NH₂⁸⁺ as an isosceles triangle with an apex of 40°: a lower bound from the local energy of a combination of Slater functions

An electron moves around these fixed nuclei, with positions (x, y, z) in bohr:
  1: charge 7 at (−0.002, 0, 0)
  2: charge 1 at (0.374, 0.137, 0)
  3: charge 1 at (0.374, −0.137, 0)
E is the ground-state energy. In atomic units, without the constant repulsion between the nuclei, H = −∇²/2 + V, where V is the sum over the nuclei of −(charge)/(distance from the nucleus). Write Δ for ∇².
A variational calculation with many Gaussians gives E ≈ −29.540 (computed). The task is to prove a lower bound without a basis set.

Terms that are alike share a coefficient, and are written as sums:
  Σ is over all the nuclei
  Σ_A is over nucleus 1
  Σ_B is over nuclei 2 and 3
  Σ_K is over the pair (2, 3), 0.27 apart
  Σ_L is over the pairs (1, 2) and (1, 3), 0.40 apart
  Σ_T is over the triple (1, 2, 3)
Inside a sum, a, b and d are the electron's distances from the first, second and third nucleus. So |∇a| = 1 and Δa = 2/a, and c = ∇a·∇b is the cosine of the angle between the directions to the two nuclei. Also r² = x² + y² + z².

For a positive function P, which may have cusps but no kink across a surface, the local energy of φ = P is
  W = Hφ/φ = V − ΔP/(2P).
For any state ψ, integration by parts gives ⟨ψ|H − W|ψ⟩ = ∫|∇ψ − ψ∇φ/φ|²/2 ≥ 0, so E ≥ inf W (Barta's inequality). If P is a linear combination of fixed functions, W ≥ a given bound is one linear constraint on the coefficients for each point, so the best bound comes from linear programs, and needs no integrals. Only a few constraints are active. Adding a multiple of f to P changes W at the rate ((V − W)f − Δf/2)/P. The sum of these rates, weighted by the active constraints' Lagrange multipliers, is the rate at which the best bound starts to change, so it gives the coefficient's sign. The exception is an f that outgrows P far away, as a negative coefficient would then make P negative. Limits are for ε → 0⁺. Where W diverges, the constraint is that its leading coefficient is not negative, and the rates are those of that coefficient. The rates use the printed coefficients. Multipliers and optimized values are only computed. The multipliers add up to 1, apart from those where W diverges, and negligible ones are left out. “Proved” means that P > 0 and W ≥ the bound were verified for all configurations by interval arithmetic on boxes, with 1/r as a coordinate far away, and with each pole bounded through its coefficient. Proved bounds are rounded down, and the gaps and their percentages come from the bounds and E as printed.

Far away, W tends to −k²/2 if P falls off as exp(−kr), so the bound can only approach E if k ≤ √(−2E) ≈ 7.69. Start with equal orbitals on all the nuclei, P = Σ(exp(−7.1a)). At a nucleus, W has a pole with coefficient 7.1/P minus the charge. For one nucleus of each kind:
  nucleus 1: P ≈ 1.117, coefficient −0.644
  nucleus 2: P ≈ 1.201, coefficient 4.912
A negative pole leaves W unbounded below, so this gives no bound.

Each new term comes from a scan of simple ones, with exponents and constants sized from the variational calculation. Every candidate in turn is added, with all the coefficients roughly optimized, and is set aside if that fails or makes them very large. One of the rest is picked by how close its bound comes to the computed E, with a penalty for a long formula. The other candidates shown are sampled afterwards, favouring those that gain, but leaving out any that beat it or nearly tie. Pairs of the candidates shown are tried too, though some may be skipped. A pair is kept only if it looks clearly better than those tried that include the term picked and have no tiny coefficient. The search also tries dropping a term that it added earlier. These tries are reported only when they are adopted.

Round 1. About 80 candidates are tried for a term βf, including these:
  f = Σ_L(ab exp(−5a − 5b)), Δf = Σ_L((2a/b + 2b/a − 10a(2 + c) − 10b(2 + c) + 2c + 50ab(1 + c)) exp(−5a − 5b)).
  f = z² exp(−7.1√(0.03 + r²))/(0.03 + r²), Δf = (2/(0.03 + r²) − 49.7z²/((0.03 + r²)√(0.03 + r²)) − 14z²/(0.03 + r²)² + 50.41r²z²/(0.03 + r²)² + 35.5r²z²/((0.03 + r²)²√(0.03 + r²)) + 8r²z²/(0.03 + r²)³) exp(−7.1√(0.03 + r²)).
  f = Σ_K((a + b)² exp(−3.55a − 3.55b)), Δf = Σ_K((4(a + b)/a − 7.1(a + b)²/a + 4(a + b)/b − 7.1(a + b)²/b + 4(1 + c) − 28.4(1 + c)(a + b) + 25.205(1 + c)(a + b)²) exp(−3.55a − 3.55b)). It outgrows P far away, so β ≥ 0.
  f = Σ_B(exp(−7.1a)), Δf = Σ_B((50.41 − 14.2/a) exp(−7.1a)).
With all the coefficients optimized again:
  f | best β | bound
  Σ_L(ab exp(−5a − 5b)) | −8.1 | −43
  z² exp(−7.1√(0.03 + r²))/(0.03 + r²) | no bound
  Σ_K((a + b)² exp(−3.55a − 3.55b)) | no bound
  Σ_B(exp(−7.1a)) | −0.93 | −34
Keep Σ_B(exp(−7.1a)), so that P = Σ(exp(−7.1a)) + β Σ_B(exp(−7.1a)).
With β = −0.9, E ≥ −34.3 is proved, which leaves a gap of 4.8 to the computed E.
At the optimum, the active constraint is:
  (1) (0.21, 0, 0), 0.21 from nuclei 1, 2 and 3: multiplier 1

Round 2. About 80 candidates are tried for a term γf, including these:
  f = Σ_L(exp(−7.1a − 3.55b)), Δf = Σ_L((−14.2/a − 7.1/b + 12.6025(5 + 4c)) exp(−7.1a − 3.55b)).
  f = Σ_A(a exp(−7.1a)), Δf = Σ_A((2/a − 28.4 + 50.41a) exp(−7.1a)). It outgrows P far away, so γ ≥ 0.
  f = Σ_B(a³ exp(−7.1a)), Δf = Σ_B((12a − 56.8a² + 50.41a³) exp(−7.1a)). It outgrows P far away, so γ ≥ 0.
  f = Σ_L(exp(−5a − 5b)), Δf = Σ_L((−10/a − 10/b + 50 + 50c) exp(−5a − 5b)).
  f = Σ_K((a − b)² exp(−3.55a − 3.55b)), Δf = Σ_K((4(a − b)/a − 7.1(a − b)²/a − 4(a − b)/b − 7.1(a − b)²/b + 4(1 − c) + 25.205(1 + c)(a − b)²) exp(−3.55a − 3.55b)).
  f = x² exp(−10√(0.03 + r²)), Δf = (2 + 100r²x²/(0.03 + r²) + 10r²x²/((0.03 + r²)√(0.03 + r²)) − 70x²/√(0.03 + r²)) exp(−10√(0.03 + r²)).
  f = Σ_L(ab exp(−3.55a − 3.55b)), Δf = Σ_L((2a/b + 2b/a − 7.1a(2 + c) − 7.1b(2 + c) + 2c + 25.205ab(1 + c)) exp(−3.55a − 3.55b)). It outgrows P far away, so γ ≥ 0.
With all the coefficients optimized again:
  f | rate at (1) | best γ | bound
  Σ_L(exp(−7.1a − 3.55b)) | 23 | 0.23 | −31.2
  Σ_A(a exp(−7.1a)) | 2.0 | 0.045 | −34.0
  Σ_B(a³ exp(−7.1a)) | −0.51 | no gain (meaning under about 1% of what is left to gain)
  Σ_L(exp(−5a − 5b)) | 29 | 0.14 | −30.9
  Σ_K((a − b)² exp(−3.55a − 3.55b)) | −1.4 | −1.4 | −32.8
  x² exp(−10√(0.03 + r²)) | 0.62 | 4.7 | −31.3
  Σ_L(ab exp(−3.55a − 3.55b)) | 0.21 | 0.24 | −34.1
Keep Σ_L(exp(−5a − 5b)), so that P = Σ(exp(−7.1a)) + β Σ_B(exp(−7.1a)) + γ Σ_L(exp(−5a − 5b)).
With γ = 0.14 and β = −0.971, E ≥ −30.88 is proved, which leaves a gap of 1.3.
At the optimum, the active constraints are:
  (1) (0.259, 0, 0.218), 0.28 from nuclei 2 and 3: multiplier 1
  (2) (ε − 0.002, 0, 0), on nucleus 1: the coefficient of 1/ε in W, multiplier 9.6

Round 3. So far k = 7.1. Try other values in P = Σ(exp(−ka)) + β Σ_B(exp(−ka)) + γ Σ_L(exp(−5a − 5b)), optimizing the coefficients for each:
  k = 5.5: no bound
  k = 6.1: no bound
  k = 6.6: −151.83
  k = 7.1: −30.87
  k = 7.2: −31.03
  k = 7.6: −32.66
So k stays at 7.1.

Round 4. About 80 candidates are tried for a term δf, including these:
  f = Σ_K(ab exp(−10a − 10b)), Δf = Σ_K((2a/b + 2b/a − 20a(2 + c) − 20b(2 + c) + 2c + 200ab(1 + c)) exp(−10a − 10b)).
  f = Σ_B(exp(−10a)), Δf = Σ_B((100 − 20/a) exp(−10a)).
  f = exp(−10√(0.03 + r²)), Δf = (100r²/(0.03 + r²) + 10r²/((0.03 + r²)√(0.03 + r²)) − 30/√(0.03 + r²)) exp(−10√(0.03 + r²)).
  f = Σ_K(ab exp(−5a − 5b)), Δf = Σ_K((2a/b + 2b/a − 10a(2 + c) − 10b(2 + c) + 2c + 50ab(1 + c)) exp(−5a − 5b)).
With all the coefficients optimized again:
  f | rates at (1), (2) | weighted sum | best δ | bound
  Σ_K(ab exp(−10a − 10b)) | −0.0054, −0.00036 | −0.0089 | no gain
  Σ_B(exp(−10a)) | −12, −0.25 | −14 | −0.025 | −30.54
  exp(−10√(0.03 + r²)) | −1.5, −1.2 | −13 | −0.065 | −30.59
  Σ_K(ab exp(−5a − 5b)) | 0.99, −0.020 | 0.80 | 0.83 | −30.34
Keep Σ_K(ab exp(−5a − 5b)), so that P = Σ(exp(−7.1a)) + β Σ_B(exp(−7.1a)) + γ Σ_L(exp(−5a − 5b)) + δ Σ_K(ab exp(−5a − 5b)).
With δ = 0.8, γ = 0.14 and β = −0.991, E ≥ −30.36 is proved, which leaves a gap of 0.82.
At the optimum, the active constraints are:
  (1) (0.19, 0, 0.18), 0.26 from nucleus 1: multiplier 0.98
  (2) (0.42, 0.11, 0), 0.053 from nucleus 2: multiplier 0.02
  (3) (ε − 0.002, 0, 0), on nucleus 1: the coefficient of 1/ε in W, multiplier 13

Round 5. About 80 candidates are tried for a term ηf, including these:
  f = exp(−10√(0.03 + r²)).
  f = Σ_L((a − b) exp(−7.1a)), Δf = Σ_L((2/a − 14.2(a − b)/a − 2/b + 14.2(c − 1) + 50.41(a − b)) exp(−7.1a)).
  f = Σ_L(a exp(−7.1b)), Δf = Σ_L((2/a − 14.2a/b + 50.41a − 14.2c) exp(−7.1b)). It outgrows P far away, so η ≥ 0.
  f = y² exp(−7.1√(0.1 + r²))/(0.1 + r²), Δf = (2/(0.1 + r²) − 49.7y²/((0.1 + r²)√(0.1 + r²)) − 14y²/(0.1 + r²)² + 50.41r²y²/(0.1 + r²)² + 35.5r²y²/((0.1 + r²)²√(0.1 + r²)) + 8r²y²/(0.1 + r²)³) exp(−7.1√(0.1 + r²)).
  f = Σ_L(exp(−3.55a − 7.1b)), Δf = Σ_L((−7.1/a − 14.2/b + 12.6025(5 + 4c)) exp(−3.55a − 7.1b)).
One more from the sample is left out, because its weighted sum of rates is unreliable.
With all the coefficients optimized again:
  f | rates at (1), (2), (3) | weighted sum | best η | bound
  exp(−10√(0.03 + r²)) | −0.28, −3.7, −1.2 | −16 | −0.025 | −30.19
  Σ_L((a − b) exp(−7.1a)) | 12, 9.1, −2.0 | −14 | −0.013 | −30.28
  Σ_L(a exp(−7.1b)) | −7.26, 436, −0.112 | 0.15 | no gain
  y² exp(−7.1√(0.1 + r²))/(0.1 + r²) | −1.8, −0.87, 0 | −1.8 | −0.051 | −30.25
  Σ_L(exp(−3.55a − 7.1b)) | 2.34, 162, −0.387 | 0.50 | no gain
Keep exp(−10√(0.03 + r²)), so that P = Σ(exp(−7.1a)) + β Σ_B(exp(−7.1a)) + γ Σ_L(exp(−5a − 5b)) + δ Σ_K(ab exp(−5a − 5b)) + η exp(−10√(0.03 + r²)).
With η = −0.025, δ = 0.7, γ = 0.19 and β = −0.993, E ≥ −30.21 is proved, which leaves a gap of 0.67.
At the optimum, the active constraints are:
  (1) (0.126, 0, 0.202), 0.24 from nucleus 1: multiplier 0.61
  (2) (0.05, 0, 0.13), 0.14 from nucleus 1: multiplier 0.31
  (3) (−0.03, 0, 0), 0.028 from nucleus 1: multiplier 0.06
  (4) (0.45, 0.11, 0), 0.081 from nucleus 2: multiplier 0.02

Round 6. About 80 candidates are tried for a term ζf, including these:
  f = Σ_T((a + b + d) exp(−2.4a − 2.4b − 2.4d)).
  f = Σ_L(exp(−3.55a − 3.55b)/(a + b)), Δf = Σ_L((−7.1/(a(a + b)) − 7.1/(b(a + b)) + 25.205(1 + c)/(a + b) − 2/(a(a + b)²) − 2/(b(a + b)²) + 14.2(1 + c)/(a + b)² + 4(1 + c)/(a + b)³) exp(−3.55a − 3.55b)).
  f = Σ_L(b² exp(−7.1a)), Δf = Σ_L((6 − 14.2b²/a + 50.41b² − 28.4bc) exp(−7.1a)). It outgrows P far away, so ζ ≥ 0.
  f = Σ_L(exp(−7.1a)/(0.5 + b)), Δf = Σ_L((−14.2/(a(0.5 + b)) + 50.41/(0.5 + b) − 2/(b(0.5 + b)²) + 14.2c/(0.5 + b)² + 2/(0.5 + b)³) exp(−7.1a)).
  f = Σ_K((a − b) exp(−7.1a) + (b − a) exp(−7.1b)), Δf = Σ_K((2/a − 14.2(a − b)/a − 2/b + 14.2(c − 1) + 50.41(a − b)) exp(−7.1a) + (−2/a + 2/b − 14.2(b − a)/b + 14.2(c − 1) + 50.41(b − a)) exp(−7.1b)).
With all the coefficients optimized again:
  f | rates at (1), (2), (3), (4) | weighted sum | best ζ | bound
  Σ_T((a + b + d) exp(−2.4a − 2.4b − 2.4d)) | 3.3, −2.6, −22, 38 | 0.65 | 0.021 | −30.18
  Σ_L(exp(−3.55a − 3.55b)/(a + b)) | −3.2, −8.2, −81, 54 | −8.3 | −0.020 | −30.06
  Σ_L(b² exp(−7.1a)) | −4.5, −5.5, 6.6, −2.4 | −4.1 | no gain
  Σ_L(exp(−7.1a)/(0.5 + b)) | 1.6, 4.4, −4.1, −14 | 1.8 | 0.049 | −30.16
  Σ_K((a − b) exp(−7.1a) + (b − a) exp(−7.1b)) | 1.8, 0.66, 0.17, −68 | −0.047 | no gain
Keep Σ_L(exp(−3.55a − 3.55b)/(a + b)), so that P = Σ(exp(−7.1a)) + β Σ_B(exp(−7.1a)) + γ Σ_L(exp(−5a − 5b)) + δ Σ_K(ab exp(−5a − 5b)) + η exp(−10√(0.03 + r²)) + ζ Σ_L(exp(−3.55a − 3.55b)/(a + b)).
With ζ = −0.02, η = −0.03, δ = 0.63, γ = 0.264 and β = −0.9949, E ≥ −30.09 is proved, which leaves a gap of 0.55.

In all, P = Σ(exp(−7.1a)) − 0.9949 Σ_B(exp(−7.1a)) + 0.264 Σ_L(exp(−5a − 5b)) + 0.63 Σ_K(ab exp(−5a − 5b)) − 0.03 exp(−10√(0.03 + r²)) − 0.02 Σ_L(exp(−3.55a − 3.55b)/(a + b))
gives E ≥ −30.09. The gap is 1.9% of the binding energy, −E.